Is there a gap in a qutrit chain with the moves 02 ↔ 20 and 12 ↔ 21?

Each site of an infinite chain has the states |0⟩, |1⟩, |2⟩, and H = Σhᵢ, where hᵢ acts on 2 consecutive sites as P₁ + P₂ + P₃, with orthogonal projectors on
P₁: 2|02⟩ − 3|20⟩
P₂: |12⟩ − 3|21⟩
P₃: the span of |10⟩, |11⟩, |22⟩
Bound Δ, the infimum of the positive spectrum over all finite defects and domain walls between zero-energy states.

All bounds are rounded outwards (lower ones down, upper ones up). The percentage width comes from the printed bounds, as does the percentage after “at least”, which is rounded down.

The moves conserve the counts N(1) and N(2). Up to period 3, the repeating pattern on which no term acts is 0.

Upper bounds. H maps a finite defect in such patterns only to other shapes and positions of it, and any positive level among these is at least Δ (z is the Bloch phase per step, tried at ±1). A search of hundreds of defects for low levels gave these examples:
- …000 1 000… cannot move. On it H = 1.
- …000 2 000… only hops, in steps of 1. On it 13H = 13 − 6z − 6z⁻¹. At z = 1 this is 1/13.

On 3 sites, h₁+h₂ splits the strings on which it acts into connected classes:
002 020 200: [[4,−6,0], [−6,13,−6], [0,−6,9]]/13, eigenvalues 0, 7/13, 19/13
010 (and 3 more with this spectrum): 1
012 021 201: [[13,−39,0], [−39,157,−60], [0,−60,90]]/130, characteristic polynomial x(65x² − 130x + 47), eigenvalues 0, (65 − 3√130)/65, (65 + 3√130)/65
022 202 220: [[17,−6,0], [−6,13,−6], [0,−6,22]]/13, eigenvalues 7/13, 19/13, 2
102 120 210: [[170,−60,0], [−60,103,−39], [0,−39,247]]/130, characteristic polynomial (x − 2)(65x² − 130x + 47), eigenvalues (65 − 3√130)/65, (65 + 3√130)/65, 2
110 (and 2 more with this spectrum): 2
112 121 211 (and 1 more with this spectrum): [[11,−3,0], [−3,10,−3], [0,−3,19]]/10, eigenvalues 7/10, 13/10, 2

A short certificate, checked exactly, is M = {h₁,h₂} + ΣᵢΣ_P aᵢ(P) Pᵢ ≥ 0, where h = ΣP:
projector | a₁, a₂ | 1 − Σa
P₁ | 0.428, 0.546 | 0.026
P₂ | 0.326, 0.648 | 0.026
P₃ | 0.53, 0.444 | 0.026
The anticommutators have total weight 1 at distance 1, as in H², and farther terms commute and have products ≥ 0. So the translates of M add up to at most H² − 0.026H, and Δ ≥ 0.026. On each class of connected states on which a term acts, M is
002 020 200: eigenvalues 0, 0.0117, 1.39
010 (and 1 more with this spectrum): 111/250
012 021 201: eigenvalues 0, 0.000187, 1.63
022 202 220: eigenvalues 0.000246, 1.35, 3.03
100 (and 1 more with this spectrum): 53/100
102 120 210: eigenvalues 0.000160, 1.60, 2.80
110 (and 2 more with this spectrum): 1487/500
112 121 211: [[3974,−2622,450], [−2622,3979,−3339], [450,−3339,12687]]/5000, eigenvalues 0.191, 1.14, 2.80
122 212 221: [[3383,−2139,450], [−2139,2691,−3822], [450,−3822,14566]]/5000, eigenvalues 0.0653, 0.907, 3.16

Lower bounds. Let εₘ be the least nonzero level of m consecutive terms with open ends. Terms more than 1 apart commute, so their products are ≥ 0, and ‖h‖ ≤ 1. Squaring the block and adding its translates, as Knabe did, then gives Δ ≥ (mεₘ − 1)/(m − 1), which no length below makes positive. Gosset and Mozgunov's weights j(m + 1 − j) on the terms give (ε₇ − 1/12) at m = 7. More flexibly, a semidefinite program makes Σᵢⱼhᵢhⱼ/(m − |i − j|) − γΣhᵢ/m + Y⊗1 − 1⊗Y ≥ 0 on the block, where Y acts on the excited states of m − 1 terms, within each class of strings that they connect. Over all translates Y cancels and only distant products are missing, so H² ≥ γH and Δ ≥ γ.
m | largest matrix | εₘ ≥ | in the class of | Gosset–Mozgunov | unknowns in Y | γ | seconds
2 | 3 | 0.4737 | 012 | none | 5 | 0.0769230 | 0.03
3 | 6 | 0.3000 | 0012 | none | – | not run | 0.02
4 | 10 | 0.2218 | 00012 | 0.0259 | – | not run | 0.05
5 | 20 | 0.1793 | 000012 | 0.0398 | – | not run | 0.1
6 | 35 | 0.1535 | 0000012 | 0.0480 | – | not run | 0.4
7 | 70 | 0.1365 | 00000012 | 0.0531 | – | not run | 0.6

What mattered at m = 2. Each version of that inequality is limited by a worst block state (uncertified), whose products at distance 0, 1, … add up to about the best γ, in units of its energy.
version | % of its energy in the leading parts of h | products by distance | γ
Y = 0 | P₁: 47, P₃: 27, P₂: 26 | 1.000, −1.053 | none
full | P₁: 100 | 1.0000, −0.9231 | 0.0769230

So 0.0769230 ≤ Δ ≤ 1/13, a width of under 0.001% of the upper bound. The level ε₇ exceeds Δ by at least 77%.